From DQG towards DQG+T1+T2, one inequality at a time: H₂NPH⁺ with P–N at 3.2 Å, (6e, 6o)

The model geometry is planar Cs, with these bond lengths in Å: P–N 1.61; N–H1 1.02; N–H2 1.02; P–H3 1.42. Angles: H1–N–P 120°, H2–N–P 126°, H3–P–N 95°. Dihedral: H1–N–P–H3 180°. From there P–N is set to 3.2 Å, the pieces moving rigidly. H is the Coulomb Hamiltonian of 6 electrons in the 6 natural orbitals of a ¹A′ CASSCF/cc-pVDZ solution, with 9 inner orbitals (8 a′, 1 a″) kept full. This finite model is defined by its integrals in double precision, and its lower bounds say nothing about the continuum.

Orbitals (Cs labels; main atomic weights; outer means beyond the valence shells):
1 (a′): σ(N–H1); N 2p 40%, H1 1s 31%
2 (a′): on N; N 2p 75%, N 2s 12%
3 (a″): π(P–N); P 3p 51%, N 2p 49%
4 (a″): π*(P–N); N 2p 51%, P 3p 49%
5 (a′): partly outer
6 (a′): σ*(N–H1); H1 1s 59%, N 2p 24%

The determinant Φ with occupations |222000⟩ lies at −396.3338 hartree. E is H's lowest singlet eigenvalue, in millihartree (mEh) from there, and −E will be called the correlation energy. Starting from the DQG lower bound, how much does each short violated inequality of type T1 or T2 buy?

Energy bounds are rounded outwards (lower ones down, upper ones up). The gaps and percentages that follow come from the printed numbers.

⟨H⟩ is linear in the one- and two-electron density matrices (the moments), so its minimum under conditions that every state obeys is a lower bound, here certified in interval arithmetic. The minimizing moments are called the optimum. With annihilators a, occupations n = a†a and their total N, ⟨B†B⟩ ≥ 0 for any linear combination B of monomials aa (D), a†a† (Q) or a†a (G). For aaa (T1) or a†aa (T2), the three-electron terms cancel in ⟨B†B + BB†⟩ ≥ 0. The moments are spin-invariant, and obey the sum rules ⟨X(N − 6)⟩ = ⟨XS_z⟩ = 0 for X = 1 or a†a.

Full CI (95 ¹A′ functions) gives a state Ψ with the leading weights |222000⟩ 0.530, |220200⟩ 0.443, |202020⟩ 0.0045, |200220⟩ 0.0041, |022002⟩ 0.0031, |112011⟩ 0.0026 and occupations 1.979, 1.972, 1.089, 0.911, 0.027, 0.022. With such a weight, Φ may lie well above the Hartree–Fock determinant, which would make relative gaps look smaller. Ψ proves E ≤ −234.4630 and is numerically exact, so a lower bound's gap to that is its own slack. DQG gives E ≥ −241.90, a gap of 3.2% of the correlation energy, and DQG+T1+T2 gives E ≥ −234.6340 (0.073%, in 0.4 s). Each step below finds a few monomials that expose a violation in the last optimum, imposes the condition on all their combinations (a small block of its matrix), and minimizes again. Progress is given as a share of the way from DQG to DQG+T1+T2. Moments are uncertified, and those of the DQG optimum include the occupations 1.975, 1.965, 1.095, 0.906, 0.034, 0.025.

Step 1. The optimum violates T1 on orbitals 2 [on N], 3 [π(P–N)], 4 [π*(P–N)] and 5 [partly outer]. Take B₁ = a₄↓a₄↑a₂↑ and B₂ = a₅↓a₄↑a₃↑ (braces are anticommutators).
rounded mean of | Ψ | DQG
{B₁†, B₁} = n₂↑n₄↑n₄↓ + (1−n₂↑)(1−n₄↑)(1−n₄↓) = 1 − n₂↑ − n₄↑ − n₄↓ + n₂↑n₄↑ + n₂↑n₄↓ + n₄↑n₄↓ | 0.4538 | 0.4530
{B₂†, B₂} = n₃↑n₄↑n₅↓ + (1−n₃↑)(1−n₄↑)(1−n₅↓) | 0.0024 | −0.0007
{B₁†, B₂} = [n₄↑ + (1−n₄↑)]a†₂↑a†₄↓a₅↓a₃↑ = a†₂↑a†₄↓a₅↓a₃↑ | 0.0210 | 0.0350
The last column's −0.0007 for B₂ is already impossible, and the cross term makes it worse. For B = B₁ − 8B₂, ⟨B†B + BB†⟩ = 0.4530 − 64×0.0007 − 16×0.0350 = −0.1518, against 0.2714 in Ψ. Then E ≥ −241.49, up by 0.41, and 5.6% of the way.

Step 2. The optimum violates T2 on orbitals 1 [σ(N–H1)], 3 [π(P–N)], 4 [π*(P–N)] and 6 [σ*(N–H1)]. Take B₁ = a†₄↓a₆↑a₃↑ and B₂ = a†₆↓a₆↑a₁↑.
rounded mean of | Ψ | after step 1
{B₁†, B₁} = n₃↑(1−n₄↓)n₆↑ + (1−n₃↑)n₄↓(1−n₆↑) = n₄↓ − n₃↑n₄↓ + n₃↑n₆↑ − n₄↓n₆↑ | 0.4546 | 0.4476
{B₂†, B₂} = n₁↑n₆↑(1−n₆↓) + (1−n₁↑)(1−n₆↑)n₆↓ | 0.0019 | 0.0006
{B₁†, B₂} = −[n₆↑ + (1−n₆↑)]a†₃↑a†₆↓a₄↓a₁↑ = −a†₃↑a†₆↓a₄↓a₁↑ | −0.0197 | −0.0360
In the last column the cross term's size exceeds the Cauchy–Schwarz limit √(0.4476×0.0006) = 0.0164. For B = B₁ + 8B₂, ⟨B†B + BB†⟩ = 0.4476 + 64×0.0006 − 16×0.0360 = −0.0900, against 0.2610 in Ψ. Then E ≥ −240.99, up by 0.50, and 13% of the way.

Step 3. The optimum violates T2 on orbitals 3 [π(P–N)], 4 [π*(P–N)] and 5 [partly outer]. Take B₁ = a†₅↓a₃↓a₃↑, B₂ = a†₅↓a₄↓a₄↑ and B₃ = a†₅↓a₄↑a₃↓.
rounded mean of | Ψ | after step 2
{B₁†, B₁} = n₃↑n₃↓(1−n₅↓) + (1−n₃↑)(1−n₃↓)n₅↓ = n₅↓ + n₃↑n₃↓ − n₃↑n₅↓ − n₃↓n₅↓ | 0.5414 | 0.5514
{B₂†, B₂} = n₄↑n₄↓(1−n₅↓) + (1−n₄↑)(1−n₄↓)n₅↓ | 0.4537 | 0.4433
{B₃†, B₃} = n₃↓n₄↑(1−n₅↓) + (1−n₃↓)(1−n₄↑)n₅↓ | 0.0006 | 0.0001
{B₁†, B₂} = [(1−n₅↓) + n₅↓]a†₃↑a†₃↓a₄↓a₄↑ = a†₃↑a†₃↓a₄↓a₄↑ | −0.4955 | −0.4940
{B₁†, B₃} = −[n₃↓(1−n₅↓) − (1−n₃↓)n₅↓]a†₃↑a₄↑ = −(n₃↓ − n₅↓)a†₃↑a₄↑ | 0.0005 | −0.0056
{B₂†, B₃} = −[n₄↑(1−n₅↓) − (1−n₄↑)n₅↓]a†₄↓a₃↓ = −(n₄↑ − n₅↓)a†₄↓a₃↓ | −0.0004 | 0.0001
For B = B₁ + B₂ + 2B₃, the last column gives ⟨B†B + BB†⟩ = 0.5514 + 0.4433 + 4×0.0001 − 2×0.4940 − 4×0.0056 + 4×0.0001 = −0.0149, against 0.0069 in Ψ. Then E ≥ −240.84, up by 0.15, and 15% of the way.

Step 4. The optimum violates T2 on orbitals 1 [σ(N–H1)], 2 [on N], 3 [π(P–N)], 4 [π*(P–N)], 5 [partly outer] and 6 [σ*(N–H1)]. Take B₁ = a†₁↓a₆↑a₄↑, B₂ = a†₅↓a₄↑a₂↑ and B₃ = a†₄↓a₄↑a₃↑.
rounded mean of | Ψ | after step 3
{B₁†, B₁} = (1−n₁↓)n₄↑n₆↑ + n₁↓(1−n₄↑)(1−n₆↑) = n₁↓ − n₁↓n₄↑ − n₁↓n₆↑ + n₄↑n₆↑ | 0.5395 | 0.5473
{B₂†, B₂} = n₂↑n₄↑(1−n₅↓) + (1−n₂↑)(1−n₄↑)n₅↓ | 0.4518 | 0.4462
{B₃†, B₃} = n₃↑n₄↑(1−n₄↓) + (1−n₃↑)(1−n₄↑)n₄↓ | 0.0032 | 0.0020
{B₁†, B₂} = [n₄↑ + (1−n₄↑)]a†₅↓a†₆↑a₂↑a₁↓ = a†₅↓a†₆↑a₂↑a₁↓ | −0.0135 | −0.0140
{B₁†, B₃} = [n₄↑ + (1−n₄↑)]a†₄↓a†₆↑a₃↑a₁↓ = a†₄↓a†₆↑a₃↑a₁↓ | 0.0213 | 0.0380
{B₂†, B₃} = −[n₄↑ + (1−n₄↑)]a†₂↑a†₄↓a₅↓a₃↑ = −a†₂↑a†₄↓a₅↓a₃↑ | −0.0210 | −0.0321
For B = B₁ − B₂ − 10B₃, the last column gives ⟨B†B + BB†⟩ = 0.5473 + 0.4462 + 100×0.0020 + 2×0.0140 − 20×0.0380 − 20×0.0321 = −0.1805, against 0.4923 in Ψ. Then E ≥ −240.79, up by 0.05, and 15% of the way.

Step 5. The optimum violates T1 on orbitals 2 [on N], 3 [π(P–N)], 4 [π*(P–N)] and 5 [partly outer]. Take B₁ = a₅↑a₃↑a₂↓ and B₂ = a₄↓a₄↑a₃↑.
rounded mean of | Ψ | after step 4
{B₁†, B₁} = n₂↓n₃↑n₅↑ + (1−n₂↓)(1−n₃↑)(1−n₅↑) = 1 − n₂↓ − n₃↑ − n₅↑ + n₂↓n₃↑ + n₂↓n₅↑ + n₃↑n₅↑ | 0.0038 | 0.0026
{B₂†, B₂} = n₃↑n₄↑n₄↓ + (1−n₃↑)(1−n₄↑)(1−n₄↓) | 0.0000 | −0.0005
{B₁†, B₂} = −[n₃↑ + (1−n₃↑)]a†₂↓a†₅↑a₄↓a₄↑ = −a†₂↓a†₅↑a₄↓a₄↑ | 0.0000 | −0.0025
The last column's −0.0005 for B₂ is already impossible, and the cross term makes it worse. For B = B₁ + B₂, ⟨B†B + BB†⟩ = 0.0026 − 0.0005 − 2×0.0025 = −0.0029, against 0.0038 in Ψ. Then E ≥ −240.76, up by 0.03, and 16% of the way.

Step 6. The optimum violates T1 on orbitals 3 [π(P–N)], 4 [π*(P–N)] and 5 [partly outer]. Take B₁ = a₅↑a₄↓a₄↑, B₂ = a₅↑a₃↓a₃↑ and B₃ = a₅↑a₄↑a₃↓.
rounded mean of | Ψ | after step 5
{B₁†, B₁} = n₄↑n₄↓n₅↑ + (1−n₄↑)(1−n₄↓)(1−n₅↑) = 1 − n₄↑ − n₄↓ − n₅↑ + n₄↑n₄↓ + n₄↑n₅↑ + n₄↓n₅↑ | 0.5414 | 0.5495
{B₂†, B₂} = n₃↑n₃↓n₅↑ + (1−n₃↑)(1−n₃↓)(1−n₅↑) | 0.4537 | 0.4412
{B₃†, B₃} = n₃↓n₄↑n₅↑ + (1−n₃↓)(1−n₄↑)(1−n₅↑) | 0.0006 | 0.0006
{B₁†, B₂} = [n₅↑ + (1−n₅↑)]a†₄↑a†₄↓a₃↓a₃↑ = a†₄↑a†₄↓a₃↓a₃↑ | −0.4955 | −0.4924
{B₁†, B₃} = −[n₄↑n₅↑ − (1−n₄↑)(1−n₅↑)]a†₄↓a₃↓ = (1 − n₄↑ − n₅↑)a†₄↓a₃↓ | −0.0005 | 0.0059
{B₂†, B₃} = −[n₃↓n₅↑ − (1−n₃↓)(1−n₅↑)]a†₃↑a₄↑ = (1 − n₃↓ − n₅↑)a†₃↑a₄↑ | 0.0004 | −0.0010
For B = 2B₁ + 2B₂ − 3B₃, the last column gives ⟨B†B + BB†⟩ = 4×0.5495 + 4×0.4412 + 9×0.0006 − 8×0.4924 − 12×0.0059 + 12×0.0010 = −0.0298, against 0.0230 in Ψ. Then E ≥ −240.33, up by 0.43, and 22% of the way.

Step 7. The optimum violates T1 on orbitals 1 [σ(N–H1)], 3 [π(P–N)], 4 [π*(P–N)] and 6 [σ*(N–H1)]. Take B₁ = a₆↓a₆↑a₄↑ and B₂ = a₆↑a₃↓a₁↑.
rounded mean of | Ψ | after step 6
{B₁†, B₁} = n₄↑n₆↑n₆↓ + (1−n₄↑)(1−n₆↑)(1−n₆↓) = 1 − n₄↑ − n₆↑ − n₆↓ + n₄↑n₆↑ + n₄↑n₆↓ + n₆↑n₆↓ | 0.5401 | 0.5501
{B₂†, B₂} = n₁↑n₃↓n₆↑ + (1−n₁↑)(1−n₃↓)(1−n₆↑) | 0.0025 | 0.0010
{B₁†, B₂} = −[n₆↑ + (1−n₆↑)]a†₄↑a†₆↓a₃↓a₁↑ = −a†₄↑a†₆↓a₃↓a₁↑ | −0.0213 | −0.0366
In the last column the cross term's size exceeds the Cauchy–Schwarz limit √(0.5501×0.0010) = 0.0235. For B = B₁ + 11B₂, ⟨B†B + BB†⟩ = 0.5501 + 121×0.0010 − 22×0.0366 = −0.1341, against 0.3740 in Ψ. Then E ≥ −240.30, up by 0.03, and 22% of the way.

Step 8. The optimum violates T2 on orbitals 1 [σ(N–H1)], 3 [π(P–N)], 4 [π*(P–N)] and 6 [σ*(N–H1)]. Take B₁ = a†₄↓a₁↓a₁↑, B₂ = a†₄↓a₆↓a₆↑ and B₃ = a†₃↑a₆↑a₁↑.
rounded mean of | Ψ | after step 7
{B₁†, B₁} = n₁↑n₁↓(1−n₄↓) + (1−n₁↑)(1−n₁↓)n₄↓ = n₄↓ + n₁↑n₁↓ − n₁↑n₄↓ − n₁↓n₄↓ | 0.5393 | 0.5484
{B₂†, B₂} = (1−n₄↓)n₆↑n₆↓ + n₄↓(1−n₆↑)(1−n₆↓) | 0.4526 | 0.4458
{B₃†, B₃} = n₁↑(1−n₃↑)n₆↑ + (1−n₁↑)n₃↑(1−n₆↑) | 0.0025 | 0.0018
{B₁†, B₂} = [(1−n₄↓) + n₄↓]a†₁↑a†₁↓a₆↓a₆↑ = a†₁↑a†₁↓a₆↓a₆↑ | −0.0757 | −0.0832
{B₁†, B₃} = [n₁↑ + (1−n₁↑)]a†₁↓a†₃↑a₆↑a₄↓ = a†₁↓a†₃↑a₆↑a₄↓ | 0.0213 | 0.0362
{B₂†, B₃} = −[n₆↑ + (1−n₆↑)]a†₃↑a†₆↓a₄↓a₁↑ = −a†₃↑a†₆↓a₄↓a₁↑ | −0.0197 | −0.0328
For B = B₁ − B₂ − 12B₃, the last column gives ⟨B†B + BB†⟩ = 0.5484 + 0.4458 + 144×0.0018 + 2×0.0832 − 24×0.0362 − 24×0.0328 = −0.2362, against 0.5193 in Ψ. Then E ≥ −240.19, up by 0.11, and 24% of the way.

Some later steps, taken in the same way:
step | type | the block's lowest eigenvalue | E ≥ | of the way | gap over −E
10 | T2 | −0.0024 | −240.00 | 26% | 2.4%
15 | T2 | −0.00078 | −239.74 | 30% | 2.3%
20 | T1 | −0.00073 | −239.54 | 32% | 2.2%
30 | T1 | −0.00080 | −239.08 | 39% | 2.0%
40 | T2 | −0.00079 | −238.87 | 42% | 1.9%

At step 10, withdrawing the block of step 1, 2, 3, 4, 5, 6, 7 or 8 would cost under 0.01, 0.12, under 0.01, 0.17, 0.01, 0.54, 0.19 or 0.23 mEh. After step 40, the whole matrices still have an eigenvalue of −0.0048 in T1 and −0.0071 in T2.